Weighted clusters for a compass–Heisenberg-type model on a six-coordinated trigonal net, K = (−1, −1), J = −0.3

Spins 1/2 with Pauli matrices σ = (X, Y, Z) sit on an infinite six-coordinated trigonal net. Its 3D cell has three sites (A1 to A3), and A2(0,−1,0) is A2 shifted by (0,−1,0) cells. Each cell's nine bonds form two symmetry classes:
class 1, K₁ = −1: x-bonds A1–A2(0,−1,0), A1–A3(1,−1,0), A2–A3(1,0,1); y-bonds A1–A2(1,1,0), A1–A3, A2–A3(−1,−1,1) (making separate nets)
class 2, K₂ = −1: z-bonds A1–A2, A1–A3(0,−1,0), A2–A3(0,−1,1) (making chains)
H = Σ K σᵞᵢσᵞⱼ + J Σ σᵢ·σⱼ counts each bond once, with J = −0.3. Here γ is the bond's own axis. Bound the ground-state energy per site, e.

Bounds are rounded outwards (lower ones down, upper ones up), and a tiny safety margin can shift even round values. Unless stated otherwise, gaps and percentages come from the printed numbers.

Let k₁, k₂ be the means of ⟨σᵞσᵞ⟩ over each class and c₁, c₂ those of ⟨σ·σ⟩ over each class. Then e = −2k₁ − k₂ − 0.6 c₁ − 0.3 c₂. A symmetry that permutes the bonds' axes permutes X, Y and Z with them, by a rotation that includes time reversal if the permutation is odd. One bond is diagonal in Bell states, with levels 1.9, 0.7, −1.3, −1.3. Term by term, e ≥ −3 × 1.3 = −3.9000.

Any state bounds e from above. These repeat a unit along the given cell vectors, perhaps with commuting or disjoint gates on top, so that interval arithmetic can evaluate them on the infinite lattice.
optimized unit | repeated by | e ≤
three unentangled spins | (1,0,0) (0,1,0) (0,0,1) | −1.9 + 10⁻⁶
three spins with 9 commuting gates exp(−iθSᶻSᶻ), one a bond, in local axes | (1,0,0) (0,1,0) (0,0,1) | −2.0382
one 15-site cluster | (1,2,0) (1,0,1) (1,−1,−1) | −1.9825
one 15-site cluster joined by three 4-site and one 3-site gate | (1,2,0) (1,0,1) (1,−1,−1) | −2.0108

For Anderson's cluster bound, spread one cell's total couplings, −6 for k₁, −3 for k₂, −1.8 for c₁ and −0.9 for c₂, over the matching terms in a cluster, to make an operator W. Averaged over its symmetry copies, ⟨W⟩ = 3e in the ground state, so e ≥ λ/3 for its lowest eigenvalue λ. The weights can be tuned, and other terms added with weights that cancel over equivalent places, since neither changes that average. These are five of 46 clusters tried with tuned weights, each the best trade-off of bound and simplicity in its size range, except V, picked as a weaker contrast:
I, A1 with four of its six neighbours: A1, A2, A3(0,−1,0), A2(1,1,0), A3(1,−1,0)
II, A1 with four of its six neighbours and two further sites: A1, A2, A3(0,−1,0), A2(1,1,0), A3(1,−1,0), A2(1,0,−1), A3(1,0,1)
III, A1 with its six neighbours and two further sites: A1, A2, A3(0,−1,0), A2(1,1,0), A3(1,−1,0), A3, A2(0,−1,0), A1(0,1,0), A1(0,−1,0)
IV, A1 with its six neighbours and four further sites: A1, A2, A3(0,−1,0), A2(1,1,0), A3(1,−1,0), A3, A2(0,−1,0), A2(1,0,−1), A3(1,0,1), A1(−1,0,0), A1(−1,−1,0)
V, a square with six of its 16 neighbours and one further site: A1, A2, A1(0,1,0), A3, A2(0,1,0), A3(0,−1,0), A1(−1,0,0), A3(1,0,0), A2(1,1,0), A3(1,0,1), A2(1,1,−1)

The table has certified lower bounds on e, with the number of free weights in brackets. The gap is from a row's best bound to the best trial state's energy, relative to that energy's magnitude, 2.0382.
cluster | sites | bonds by class | equal weights | tuned weights | added pair terms | added four-site terms | gap | seconds
I | 5 | 2+2 | −2.5107 | none free | −2.5015 (2) | none free | 23% | <0.1
II | 7 | 4+4 | −2.5966 | −2.3993 (4) | −2.3713 (11) | −2.3498 (19) | 15% | 0.4
III | 9 | 6+4 | −2.4845 | −2.3450 (6) | −2.2870 (19) | not run | 12% | 0.7
IV | 11 | 8+4 | −2.4077 | −2.2972 (8) | −2.2337 (41) | not run | 9.6% | 8
V | 11 | 8+6 | −2.6778 | −2.5445 (10) | −2.4309 (48) | not run | 19% | 9
On IV, tuned weights close 30% of the gap from −2.4077 and added pair terms 17%. The 9 sites of III beat the 11 of V by 0.1439.

Number the sites of IV from 1 to 11. Each row's terms share its weight evenly.
for | terms | equal weight | mean in a ground state of that W | tuned weight
k₁ | 1–4, 1–5 | −1.5 | 0.536 | −2.8
k₁ | 1–6, 1–7 | −1.5 | 0.628 | −1.6
k₁ | 2–9, 3–8 | −1.5 | 0.475 | −1
k₁ | 2–11, 3–10 | −1.5 | 0.802 | −0.6
k₂ | 1–2, 1–3 | −1.5 | 0.238 | −2.4
k₂ | 4–9, 5–8 | −1.5 | 0.651 | −0.6
c₁ | 1–4, 1–5 | −0.45 | 0.725 | −1
c₁ | 1–6, 1–7 | −0.45 | 0.838 | −0.6
c₁ | 2–9, 3–8 | −0.45 | 0.777 | 0.1
c₁ | 2–11, 3–10 | −0.45 | 0.896 | −0.3
c₂ | 1–2, 1–3 | −0.45 | 0.841 | −0.3
c₂ | 4–9, 5–8 | −0.45 | 0.874 | −0.6
Equal weights let k₁ be 0.475 on 2–9 but 0.802 on the equivalent 2–11. Tuning gives these two terms the weights −0.50 and −0.30, and both means become 0.601 in a mixture of the tuned W's lowest states. With these rounded weights, interval Cholesky factorization proves W ≥ −6.8923, so e ≥ −2.2975. The table's −2.2972 comes from a separate certificate, with the weights tuned to seven decimals.

That optimum still tells apart operators that the lattice makes equivalent. Added terms equalize the sets (a), (b) and (c) in turn, each the best of up to four tried, using seven of the 33 further free weights.
set | added terms | mean just before its turn | weight
(a) | X₁X₈, Y₁Y₉ | 0.304 | −0.67
(a) | X₁X₉, Y₁Y₈ | 0.412 | 0.3
(a) | X₂X₆, Y₃Y₇ | 0.113 | −0.12
(a) | X₃X₇, Y₂Y₆ | 0.465 | 0.49
(b) | X₁X₂, Y₁Y₃ | 0.283 | 0.03
(b) | X₁X₃, Y₁Y₂ | 0.147 | −0.22
(b) | X₄X₉, Y₅Y₈ | 0.017 | −0.09
(b) | X₅X₈, Y₄Y₉ | 0.413 | 0.28
(c) | Z₆Z₇ | −0.091 | −0.04
(c) | Z₈Z₁₀, Z₉Z₁₁ | 0.189 | 0.04
The twelve earlier weights are now −2.54, −1.79, −0.93, −0.74, −2.35, −0.65, −1.11, −0.44, −0.05, −0.2, −0.9, 0. With this rounding, W ≥ −6.7518, so e ≥ −2.2506, a gain of 0.0469. With unrounded weights, the three steps bring 61%, 35% and 4% of the gain. The table's −2.2337 comes from a separate certificate, with all 41 free weights tuned to seven decimals.

The best lower bound is the table's entry for IV with added pair terms, whose certificate isn't printed. So −2.2337 ≤ e ≤ −2.0382, which is 0.1382 to 0.3337 below the unentangled state's −1.9. Diagonalizing 12 sites with periods (2,0,0) (0,2,0) (0,0,1) gives an uncertified −2.0797.
uncertified mean | optimum of cluster IV | best trial state | difference × coefficient in e
k₁ | 0.5594 | 0.5300 | 0.0588
k₂ | 0.3727 | 0.1339 | 0.2388
c₁ | 0.8673 | 0.9351 | −0.0407
c₂ | 0.7389 | 0.9441 | −0.0616
The last column adds up to 0.1953, which differs from cluster IV's gap of 0.1955 owing to rounding.

Retuning cluster IV, without added terms, at other values of J gives these bounds, beside its uncertified means:
J | e ≥ | k₁ | k₂ | c₁ | c₂
−0.9 | −3.9376 | 0.57 | 0.23 | 0.95 | 0.94
−0.7 | −3.3746 | 0.58 | 0.26 | 0.93 | 0.92
−0.5 | −2.8246 | 0.59 | 0.29 | 0.90 | 0.90
−0.1 | −1.8137 | 0.60 | 0.39 | 0.74 | 0.77
0.1 | −1.4881 | 0.59 | 0.42 | 0.46 | 0.14
0.5 | −1.5001 | 0.00 | 1.00 | −1.00 | 1.00
Used as a trial state at another J, the original ground state has energy e + (2c₁ + c₂)(J + 0.3), which can't be below that row's bound. Since e ≤ −2.0382, J = 0.1 gives 2c₁ + c₂ ≥ (−1.4881 + 2.0382)/0.4 ≥ 1.375.